Josephson array at offset charge 2/5 on the honeycomb lattice with second neighbours: moment bootstrap

On the infinite honeycomb lattice with second neighbours (short bonds to first and long bonds to second neighbours), each site has a phase θ and an integer charge n = −i∂/∂θ. A site has 3 short bonds and 6 long bonds. With ν = n − 2/5 and θ_ij = θ_i − θ_j,
H = ½ Σ ν_i² − (1/8) Σ_short cos θ_ij − 0.0125 Σ_long cos θ_ij.
Bound the ground-state energy per site, e.

Bounds and proved ranges are rounded outwards (lower ends down, upper ends up). Gaps come from the rounded bounds.

A first lower bound is an uncertainty relation. Let C + iS = (1/8) Σ_short exp i(θ − θ_j) + 0.0125 Σ_long exp i(θ − θ_j) around a site, so that C² + S² ≤ 0.2025. For A = ν − i(3/4)S, A†A ≥ 0 reads ν² ≥ ¾C − (9/16)S². A site's energy is at least ½ν² − ½C ≥ (9/32)C² − (1/8)C − 729/12800, so e ≥ −0.071. Using instead ν² ≥ 0.16 and C ≤ 0.45 gives −0.145.

Trial states give the upper bounds 0.0503 from a mean-field product with ⟨n⟩ = 0.30 and |⟨exp iθ⟩| = 0.58; 0.0473 from a product of clusters of 4 sites.

The bootstrap works with the moments of a large periodic lattice's ground state, which stays a ground state when averaged over the space group, complex conjugation and the global phase. Let 1 be a neighbour of site 0 across a short bond and 2 be a neighbour across a long bond, with a prime for another such neighbour, and average over the choices. Products are Weyl-ordered. Then
e = ½⟨ν²⟩ − (3/16)⟨cos(θ₀ − θ₁)⟩ − 0.0375⟨cos(θ₀ − θ₂)⟩.
Minimizing this under constraints that the ground state obeys gives a lower bound. For any operators O, the matrix ⟨O†O′⟩ is positive (positivity), and ⟨[H, O]⟩ = 0 (stationarity). As no O can lower the energy, the matrix G(O, O′) = ½⟨O†[H, O′] + O′†[H, O]⟩ is positive too (stability). For example,
⟨[H, ν₀ exp i(θ₀ − θ₁)]⟩ = −1/16 − (1/8)⟨cos(θ₁ − θ₁′)⟩ − 0.0375⟨cos(θ₁ − θ₂)⟩ − ⟨ν₀ν₁ cos(θ₀ − θ₁)⟩ + ⟨ν₀² cos(θ₀ − θ₁)⟩ + (1/16)⟨cos(2θ₀ − 2θ₁)⟩ + (1/8)⟨cos(2θ₀ − θ₁ − θ₁′)⟩ + 0.0375⟨cos(2θ₀ − θ₁ − θ₂)⟩ = 0
⟨[H, ν₀ exp i(θ₀ − θ₂)]⟩ = −0.00625 − (3/16)⟨cos(θ₁ − θ₂)⟩ − (1/32)⟨cos(θ₂ − θ₂′)⟩ − ⟨ν₀ν₂ cos(θ₀ − θ₂)⟩ + ⟨ν₀² cos(θ₀ − θ₂)⟩ + 0.00625⟨cos(2θ₀ − 2θ₂)⟩ + (3/16)⟨cos(2θ₀ − θ₁ − θ₂)⟩ + (1/32)⟨cos(2θ₀ − θ₂ − θ₂′)⟩ = 0
G(exp(iθ), exp(iθ)) = 1/2 + ⟨ν⟩
G(exp(−iθ), exp(−iθ)) = 1/2 − ⟨ν⟩
G(exp i(θ₀ − θ₁), exp i(θ₀ − θ₁)) = 1

The first rung is positivity for the operators 1, ν₀, and ν_j and exp ±iθ_0j for the 9 neighbours j of site 0. Later rungs add stationarity and stability, which grow with the moments in use, and these groups of operators (not counting any that the first rung has):
phases (10 operators): exp iθ within one step
doubles (18 operators): exp 2iθ_ij on bonds at site 0
kicks (112 operators): exp iθ_i times 1, ν_i, ν_j or exp iθ_ij, and adjoints, on the same bonds
currents (36 operators): ν_i exp ±iθ_ij there
integers: ⟨O†N(N − 1)O′⟩ is positive for phase factors O, as N = n₀ or n₀ + n_j is a whole number
Each dual certificate is checked in interval arithmetic. Its residual is controlled by a priori bounds from ⟨ν²⟩ ≤ 0.62, which holds because e is at most the energy of n = 0.

Each row keeps the earlier constraints. Where there was a choice, the first column shows the gap that each candidate would leave, and the best was taken. Gaps to 0.0473 are relative to the best trial state's gain over the state n = 0, which is 0.08 − 0.0473 = 0.0327.
gap if added | added | moments | largest matrix | e ≥ | gap | seconds (other candidates excluded)
– | first rung | 37 | 29 | −0.0393 | 265% | 0.03
phases 265%, doubles 239%, kicks 202%, currents 203%, integers 169%, stationarity 265%, stability 265% | integers | 408 | 29 | −0.0081 | 169% | 0.1
phases 167%, doubles 139%, kicks 62%, currents 64%, stationarity 157%, stability 169% | kicks | 458 | 56 | 0.0271 | 62% | 0.3
phases 62%, doubles 62%, currents 53%, stationarity 55%, stability 62% | currents | 466 | 65 | 0.0300 | 53% | 0.5
phases 53%, doubles 53%, stationarity 51%, stability 53% | stationarity | 466 | 65 | 0.0305 | 51% | 0.5
phases 51%, doubles 51%, stability 51% | doubles | 502 | 83 | 0.0306 | 51% | 0.6
phases 51%, stability 51% | phases | 502 | 83 | 0.0306 | 51% | 0.6
– | stability | 538 | 83 | 0.0306 | 51% | 0.8
The last rung has 33 stationarity equations. Its gap is 196% without integers, 55% without currents, 53% without stationarity and still 51% without any one of doubles, kicks, phases or stability.

Some optimal moments of the first and last rungs follow. They are uncertified, and quantities at an optimum use their unrounded values. Extremizing a moment on the last rung, with the energy held below the best trial state's, proves a range for it. A dash marks a first-rung moment that isn't in e.
moment | first rung | last rung | proved range
⟨ν⟩ | – | −0.09 | −0.31 to 0.16
⟨ν²⟩ | 0.08 | 0.25 | 0.19 to 0.32
⟨cos(θ₀ − θ₁)⟩ | 0.35 | 0.42 | 0.23 to 0.51
⟨cos(θ₀ − θ₂)⟩ | 0.31 | 0.38 | 0.13 to 0.48
⟨ν₀ν₁⟩ | – | −0.05 | −0.16 to 0.10
⟨cos(2θ₀ − 2θ₁)⟩ | – | 0.02 | −0.06 to 0.11
The mean charge ⟨n⟩ = ⟨ν⟩ + 2/5 is strictly between 0 and 1, which excludes a Mott insulator of integer filling. In all, 0.0306 ≤ e ≤ 0.0473.

With integers, kicks, currents, stationarity and doubles added, at other Josephson couplings:
factor | e ≥ | trial state's e | ⟨ν⟩
1/4 | 0.079201 | 0.079255 | −0.4002 to −0.3978
1/2 | 0.0724 | 0.0771 | −0.41 to −0.05
2 | −0.080 | −0.047 | −0.30 to 0.26
4 | −0.346 | −0.291 | −0.34 to 0.34